³²Al in the d5/2–s1/2–d3/2 shell model with a surface delta force

³²Al is modelled as five protons and eleven neutrons outside an inert ¹⁶O core, in the finite basis of the orbits 0d5/2, 1s1/2 and 0d3/2 at ε = 0, 0.9 and 5.1 MeV. They interact only through the surface delta force −4πA δ(Ω₁₂), with all radial integrals set to 1 and A = 1 MeV for pairs of isospin 0 and 0.7 MeV for isospin 1. Bound the ground-state energy E, the lowest of 1,290 levels.

Bounds are rounded outwards (lower ones down, upper ones up). Gaps come from the printed numbers, and each set of other percentages is rounded to sum to 100%, counting any unlisted rest.

Diagonal elements of the interaction V, in MeV:
d5/2–d5/2, J = 0…5: −2.10, −1.63, −0.48, −0.91, −0.20, −1.43
d5/2–s1/2, J = 2, 3: −0.80, −2.00 (T = 0) and −0.84, 0 (T = 1)
d5/2–d3/2, J = 1…4: −3.60, −1.43, −0.74, −1.43 (T = 0) and 0, −0.24, 0, −0.80 (T = 1)
s1/2–s1/2, J = 0, 1: −0.70, −1.00
s1/2–d3/2, J = 1, 2: −2.00, −1.20 (T = 0) and 0, −0.56 (T = 1)
d3/2–d3/2, J = 0…3: −1.40, −1.20, −0.28, −1.20
Between J = 0 pairs in d5/2, s1/2, d3/2, V ≈ [−2.10, −1.21, −1.71; −1.21, −0.70, −0.99; −1.71, −0.99, −1.40].

Average over all determinants of protons (d5/2)⁵, neutrons (d5/2)⁶ (s1/2)² (d3/2)³. Pair counts times means of the unrounded V, isospin 0 then 1, are 17.5·(−1.2857) + 37.5·(−0.4200) for d5/2–d5/2, 5·(−1.5000) + 17·(−0.3500) for d5/2–s1/2, 7.5·(−1.5000) + 25.5·(−0.3500) for d5/2–d3/2, 1·(−0.7000) for s1/2–s1/2, 6·(−0.3500) for s1/2–d3/2 and 3·(−0.4667) for d3/2–d3/2. With Σε = 17.1, this centroid gives E ≤ −58.97.

H is the sum over 120 pairs of V + (ε₁ + ε₂)/15, whose lowest eigenvalues, with their (J, T), are at least −5.759 (1, 0), −3.975 (0, 1), −3.341 (3, 0), −3.139 (2, 0), −3.006 (1, 0) and −2.193 (2, 1). So E ≥ 120·(−5.759) ≥ −691.08. By Yang's bound one pair state holds at most 16·10/(2·24) = 10/3 pairs, so filling the multiplets gives E ≥ 10·(−5.759) + 10·(−3.975) + (70/3)·(−3.341) + (50/3)·(−3.139) + 10·(−3.006) + 50·(−2.193) ≥ −367.33.

Minimizing ⟨H⟩ over two-body density matrices that obey necessary conditions gives a lower bound. Coupled to good angular momentum, the matrix has 63 entries, with ⟨T²⟩ ≥ 12. D, Q and G require ⟨O†O⟩ ≥ 0 for O = aa, a†a† and a†a, and T1 and T2 require ⟨O†O + OO†⟩ ≥ 0 for a†a†a† and a†a†a, in blocks labelled by the rank and isospin of O. Where a row's optimum clearly violates a block not yet imposed, one is named. The last row gives up isospin averaging, to fix exactly Z = 5 valence protons.
conditions | blocks, largest size | E ≥ | gap | violated eigenvalue | time
D | 10, 5 | −530.52 | 14320% | G(2, 0): −9.6 | 30 ms
DQ | 20, 5 | −159.23 | 2966% | G(1, 0): −2.6 | 50 ms
DG | 22, 8 | −80.14 | 547% | Q(2, 0): −0.25 | 80 ms
DQG | 32, 8 | −72.40 | 311% | T2(3/2, 1/2): −0.18 | 80 ms
+T1 | 45, 22 | −72.33 | 309% | T2(3/2, 1/2): −0.17 | 0.2 s
+T2 | 60, 66 | −67.63 | 165% | – | 0.9 s
+sharp Z | 64, 130 | −63.69 | 44% | – | 17 s
From above, Hartree–Fock (0.2 s) gives −60.37 and diagonalization (1,290 states, 0.2 s) gives −62.24. So −63.69 ≤ E ≤ −62.24 MeV, with the lower bound from the +sharp Z row, whose own certificate isn't printed. Gaps to that upper bound are shares of 3.27 MeV, the trial state's gain below the centroid.

In the trial state, the DQG certificate's squares make up its gap of 10.16 MeV (Q 61%, G 39%). Of its 12 G blocks, these matter most. Listed, from unrounded values, are the lowest eigenvalue at the DQ optimum, the MeV lost if the block is dropped, its squares' value in the trial state, and the main transitions in its leading square (where that is well determined).
block | eigenvalue | loss | value | transitions
(1, 0) | −2.63 | 11 | 1.61 | 70% d3/2→d5/2, 9% d5/2→d5/2, 8% d3/2→d3/2
(2, 0) | −1.99 | 4.4 | 1.02 | 63% d3/2→d5/2, 14% d3/2→d3/2, 6% s1/2→d5/2
(3, 0) | −2.51 | 3.2 | 1.22 | 70% d3/2→d5/2, 19% d3/2→d3/2, 9% d5/2→d5/2
(0, 0) | 2.03 | 0.018 | 0.11 | –

The orbits' occupations (uncertified), and the number of pairs in the fullest J = 0 isotriplet, with I the total spin:
optimum | d5/2 | s1/2 | d3/2 | pairs | ⟨I²⟩
DQ | 8.95 | 2.90 | 4.15 | 24.80 | −243.6
DQG | 9.25 | 2.47 | 4.28 | 2.10 | 0.7
+T1 | 9.07 | 2.53 | 4.40 | 1.88 | 0.7
+T2 | 9.73 | 2.66 | 3.61 | 2.67 | 1.0
Hartree–Fock | 9.92 | 2.96 | 3.12 | 2.11 | 11.8
diagonalization | 10.19 | 2.61 | 3.20 | 2.34 | 2.0

The lowest level of each of these spins, with the same H, has these two lower bounds and upper bound:
I | DQG | +T2, proton number fixed exactly | E ≤
0 | −72.35 | −63.58 | −59.59
1 | −72.37 | −63.65 | −62.24
2 | −72.12 | −63.32 | −61.85
3 | −71.60 | −62.71 | −61.38
4 | −70.71 | −61.79 | −61.14
5 | −69.48 | −60.49 | −59.34
6 | −67.90 | −58.54 | −58.14
These figures can't order I = 0, 2 or 3 against I = 1. Above the I = 1 level, I = 4 lies at 0.45 to 2.51, I = 5 lies at 1.75 to 4.31 and I = 6 lies at 3.70 to 5.51 MeV.